Weighted Anderson clusters for a spin-(½, ½, 1) Heisenberg strip with three sites, one triangle and one square per cell

Each cell n ∈ ℤ has spins aₙ, bₙ and cₙ of lengths ½, ½ and 1 (ħ = 1), and

H = Σₙ [aₙ·bₙ + bₙ·aₙ₊₁ + aₙ·cₙ + cₙ·aₙ₊₂ + bₙ·bₙ₊₁ + 1.5 cₙ·cₙ₊₁].

Bound the ground-state energy per cell, e, by sharing each coupling among its copies in a finite cluster, equally and then optimally.

Gaps come from the printed, rounded bounds.

If the translates of K add up to H, then e is at least K's lowest level. All bounds are verified and rounded outwards. On the consecutive sites b₁, c₁, a₂, b₂, c₂, a₃ (written b₁…a₃), equal shares give

K = a₂·b₂ + (1/2) (b₁·a₂ + b₂·a₃) + a₂·c₂ + c₁·a₃ + b₁·b₂ + (3/2) c₁·c₂.

The sectors of K begin at −4.956 for total spin 0 (6 multiplets), −4.338 for 1 (13), −2.831 for 2 (11), −0.481 for 3 (5) and 3.25 for 4 (1). So e ≥ −4.956.

On c₁…c₃, equal shares give

K = (1/2) (a₂·b₂ + a₃·b₃ + a₂·c₂ + a₃·c₃) + b₂·a₃ + c₁·a₃ + b₂·b₃ + (3/4) (c₁·c₂ + c₂·c₃).

The lowest sectors of K begin at −4.048 for total spin 0 (13 multiplets), −4.397 for 1 (30), −3.621 for 2 (29) and −2.037 for 3 (17). So e ≥ −4.397.

The lowest multiplet has ⟨a₂·b₂⟩ = −0.16 and ⟨a₃·b₃⟩ = 0.04; ⟨a₂·c₂⟩ = −0.52 and ⟨a₃·c₃⟩ = −0.60; ⟨c₁·c₂⟩ = −1.38 and ⟨c₂·c₃⟩ = −1.49. To first order, moving part of a positive coupling to a copy with a higher mean raises the level. Optimizing and rounding gives

K = a₃·b₃ + b₂·a₃ + 0.5 a₂·c₂ + 0.5 a₃·c₃ + c₁·a₃ + b₂·b₃ + 0.75 c₁·c₂ + 0.75 c₂·c₃.

The lowest sectors of K begin at −3.908 for total spin 0, −4.3481 for 1, −3.858 for 2 and −2.249 for 3. So e ≥ −4.349. This cluster's −4.344 in the table below uses the shares before rounding.

Matrix-product states of bond dimension χ give e ≤ −3.214 (χ = 2), −3.455 (χ = 4), −3.584 (χ = 8), −3.623 (χ = 16), −3.639 (χ = 32) and −3.643 (χ = 48). For 8 of the 16 clusters tried, picked by their results, the table has the lower bound with equal shares, that level's total spin, and the bound with optimized shares. A gap is the distance to −3.643 as a fraction of |e| ≈ 3.643.

cluster | spins | states | equal shares | total spin | gap | optimized | gap | time
b₁…a₃ | 6 | 144 | −4.956 | 0 | 36% | −4.937 | 36% | 0.03 s
c₁…c₃ | 7 | 432 | −4.397 | 1 | 21% | −4.344 | 19% | 0.09 s
c₁…a₄ | 8 | 864 | −4.201 | 3/2 | 15% | −4.094 | 12% | 0.1 s
a₁…c₃ | 9 | 1728 | −4.343 | 0 | 19% | −4.150 | 14% | 0.3 s
b₁…a₄ | 9 | 1728 | −4.030 | 1 | 11% | −3.915 | 7.5% | 0.3 s
c₁…b₄ | 9 | 1728 | −4.030 | 1 | 11% | −3.915 | 7.5% | 0.3 s
b₁…b₄ | 10 | 3456 | −4.027 | ½ | 11% | −3.894 | 6.9% | 0.4 s
c₁…a₅ | 11 | 10368 | −4.034 | ½ | 11% | −3.888 | 6.7% | 1 s

So −3.888 ≤ e ≤ −3.643. The lower bound comes from the row c₁…a₅, whose shares are listed below. On b₁…a₄ optimizing gains 0.115. With the rest kept equal, reweighting aₙ·bₙ, bₙ·aₙ₊₁, aₙ·cₙ, cₙ·aₙ₊₂ and bₙ·bₙ₊₁ alone recovers over 99.9% of the unrounded gain; cₙ·cₙ₊₁ alone, under 0.1%.

On c₁…a₅, the rounded shares below, listed from left to right, prove e ≥ −3.888. At the optimum, some state of the lowest level gives all copies of a term one mean. The means are uncertified.

term | copies' means at equal shares | new shares | common mean at the optimum | trial state
aₙ·bₙ | −0.40, −0.01, −0.04 | 0.23, 0.44, 0.33 | −0.052 | −0.220
bₙ·aₙ₊₁ | −0.04, −0.01, −0.40 | 0.33, 0.44, 0.23 | −0.052 | 0.114
aₙ·cₙ | −0.34, −0.59, −0.79 | 0.43, 0.5, 0.07 | −0.679 | −0.621
cₙ·aₙ₊₂ | −0.79, −0.59, −0.34 | 0.07, 0.5, 0.43 | −0.679 | −0.620
bₙ·bₙ₊₁ | −0.46, −0.46 | 0.5, 0.5 | −0.476 | −0.416
cₙ·cₙ₊₁ | −1.51, −1.21, −1.51 | 0.38, 0.74, 0.38 | −1.299 | −1.254

Periodic rings have the uncertified energies per cell −2.6693 for 3 cells (above [−3.888, −3.643]) and −3.8625 for 4 (inside).

With coupling J on cₙ·cₙ₊₁, the cluster c₁…c₃ has these rounded best shares. The upper bounds use χ ≤ 16.

J | equal-share bound | shares of aₙ·bₙ | aₙ·cₙ | cₙ·cₙ₊₁ | e ≥ | e ≤
0.375 | −2.879 | 0, 1 | 0.25, 0.75 | 0.25, 0.125 | −2.771 | −2.281
0.75 | −3.352 | 0, 1 | 0.3, 0.7 | 0.4, 0.35 | −3.286 | −2.707
2.25 | −5.488 | 0, 1 | 0.75, 0.25 | 1.25, 1 | −5.413 | −4.581
3 | −6.595 | 0, 1 | 1, 0 | 1.75, 1.25 | −6.495 | −5.562